Sums of squares for the gap of a spin-1 chain with a polarized valence bond

On an infinite chain with the spin-1 states |+⟩, |0⟩, |−⟩, Ω has amplitudes ⋯A(s₁)A(s₂)⋯, where
A(+) = [[0,2], [0,0]]
A(0) = [[1,0], [0,2]]
A(−) = [[0,0], [−1,0]]
In H = Σhᵢ, each h projects 2 adjacent sites on the kernel of their density matrix in Ω. Bound the bulk gap Δ.

All bounds are rounded outwards (lower ones down, upper ones up). The percentage width comes from the printed bounds, as does the percentage after “at least”, which is rounded down.

The entries of A(s₁)A(s₂) give the 2-site states that occur in Ω:
(1,1): −2|+−⟩ + |00⟩
(1,2): 4|+0⟩ + 2|0+⟩
(2,1): −2|0−⟩ − |−0⟩
(2,2): 4|00⟩ − 2|−+⟩
They span 4 of 9 dimensions. Products of length 2 span all 2×2 matrices and 3 sites have exactly 4 zero-energy states. So on any longer stretch those differ only by their end indices, and Ω is the infinite chain's only one. The range of h, split into the parts P that it does not mix, is the orthogonal complement, spanned by these orthogonal vectors (squared norms in brackets):
P₁: φ₁ = |++⟩ (1)
P₂: φ₂ = |−−⟩ (1)
P₃: φ₃ = |+0⟩ − 2|0+⟩ (5)
P₄: φ₄ = |+−⟩ + 2|00⟩ + 4|−+⟩ (21)
P₅: φ₅ = |0−⟩ − 2|−0⟩ (5)

The transfer map E(X) = ΣA(s)XA(s)ᵀ is [[1,4], [1,4]] on X₁₁,X₂₂ and 2 on X₁₂ (likewise transposed). From x(x − 2)²(x − 5) = 0 its top eigenvalue is λ = 5, with left eigenvector L = diag(1, 4) and right R = diag(1, 1). The next in modulus is 2, so the correlation length is 1.09.

Upper bound. Superpose, with phases zˣ = e^(ikx), the states in which site x has B in place of A, where B(+) = 0, B(0) = e₁₂, B(−) = −e₂₂ in matrix units eᵢⱼ. A term of H feels only the copies with B under it, and each φ with N ≠ 0 contributes:
φ | N = ⟨φ|BA + zAB⟩ | tr(N†LNR)/‖φ‖²
φ₂ | e₂₁ | 4
φ₄ | 4e₁₂ | 16/21
φ₅ | −e₁₁ + 4e₂₂ | 13
The sum 373/21, over λ²tr(LR) = 125, is the energy per site: 373/2625 at k = 0. Copies 0,1,2,3 sites apart overlap by 1/5, 2/25, 4/125, 8/625, and the Fourier sum of all overlaps is the squared norm per site, 7/15. So Δ ≤ 0.305. The single mode Σₓe^(ikx)(Oₓ − ⟨O⟩)Ω with O = |0⟩⟨+| and k = 0 gives 0.439. Optimizing B on 1, 2, 3, 4, 5 sites (8, 24, 72, 216, 648 parameters, 2 s) gives Δ ≤ 0.3043, 0.30043, 0.30018, 0.30016, 0.30016 at k = 0.

A short certificate, checked exactly, is M = {h₁,h₂} + ΣᵢΣ_P aᵢ(P) Pᵢ ≥ 0, where h = ΣP:
P | a₁, a₂ | 1 − Σa
P₁ | 0.43, 0.37 | 0.2
P₂ | 0.37, 0.43 | 0.2
P₃ | 0.42, 0.38 | 0.2
P₄ | 0.4, 0.4 | 0.2
P₅ | 0.38, 0.42 | 0.2
The anticommutators have total weight 1 at distance 1, as in H², and farther terms commute and have products ≥ 0. So the translates of M add up to at most H² − 0.2H, and Δ ≥ 0.2.

Lower bounds. Let εₘ be the least nonzero level of m consecutive terms with open ends. Terms more than 1 apart commute, so their products are ≥ 0, and ‖h‖ ≤ 1. Squaring the block and adding its translates, as Knabe did, then gives Δ ≥ (mεₘ − 1)/(m − 1). Gosset and Mozgunov's weights j(m + 1 − j) on the terms give (28/27)(ε₆ − 3/28) at m = 6. More flexibly, a semidefinite program makes Σᵢⱼhᵢhⱼ/(m − |i − j|) − γΣhᵢ/m + Y⊗1 − 1⊗Y ≥ 0 on the block, where Y acts on the excited states of m − 1 terms, within each class of strings that they connect. Over all translates Y cancels and only distant products are missing, so H² ≥ γH and Δ ≥ γ.
m | largest matrix | εₘ ≥ | Knabe | Gosset–Mozgunov | unknowns in Y | γ | seconds
2 | 7 | 3/5 | 1/5 | 1/5 | 5 | 0.201 | 0.03
3 | 19 | 0.4670 | 0.2005 | 0.231 | 59 | 0.285 | 0.06
4 | 51 | 0.4082 | 0.210 | 0.247 | 525 | 0.2974 | 0.3
5 | 141 | 0.3765 | 0.220 | 0.255 | 4407 | 0.29974 | 17
6 | 393 | 0.3572 | 0.228 | 0.259 | – | not run | 0.4

What mattered at m = 4. Each version of that inequality is limited by a worst block state (uncertified), whose products at distance 0, 1, … add up to about the best γ, in units of its energy. With Y = 0 it has 14, 36, 36, 14% of its energy on successive terms (averaged over degenerate states), whereas Y forces equal shares.
version | % of its energy in the leading parts of h | products by distance | γ
Y = 0 | P₃: 31.3, P₅: 31.3, P₁: 17.2, P₂: 17.2, the rest: 3.0 | 1.000, −0.796, 0.012, 0.0003 | 0.216
no products beyond distance 1 | P₃: 33, P₅: 33, P₁: 13, P₂: 13, the rest: 7 (100% in all before rounding) | 1.000, −0.740 | 0.260
full | P₃: 35.2, P₅: 35.2, P₁: 12.4, P₂: 12.4, the rest: 4.8 | 1.000, −0.713, 0.011, 0.0004 | 0.2974
The best trial state puts 12, 12, 36, 4, 36% of its energy in P₁, P₂, P₃, P₄, P₅ (averaged over 2 degenerate ones).

So 0.29974 ≤ Δ ≤ 0.30016, a width of 0.14% of the upper bound. The level ε₆ exceeds Δ by at least 19%. A ring of 9 sites has gap 0.300 (uncertified).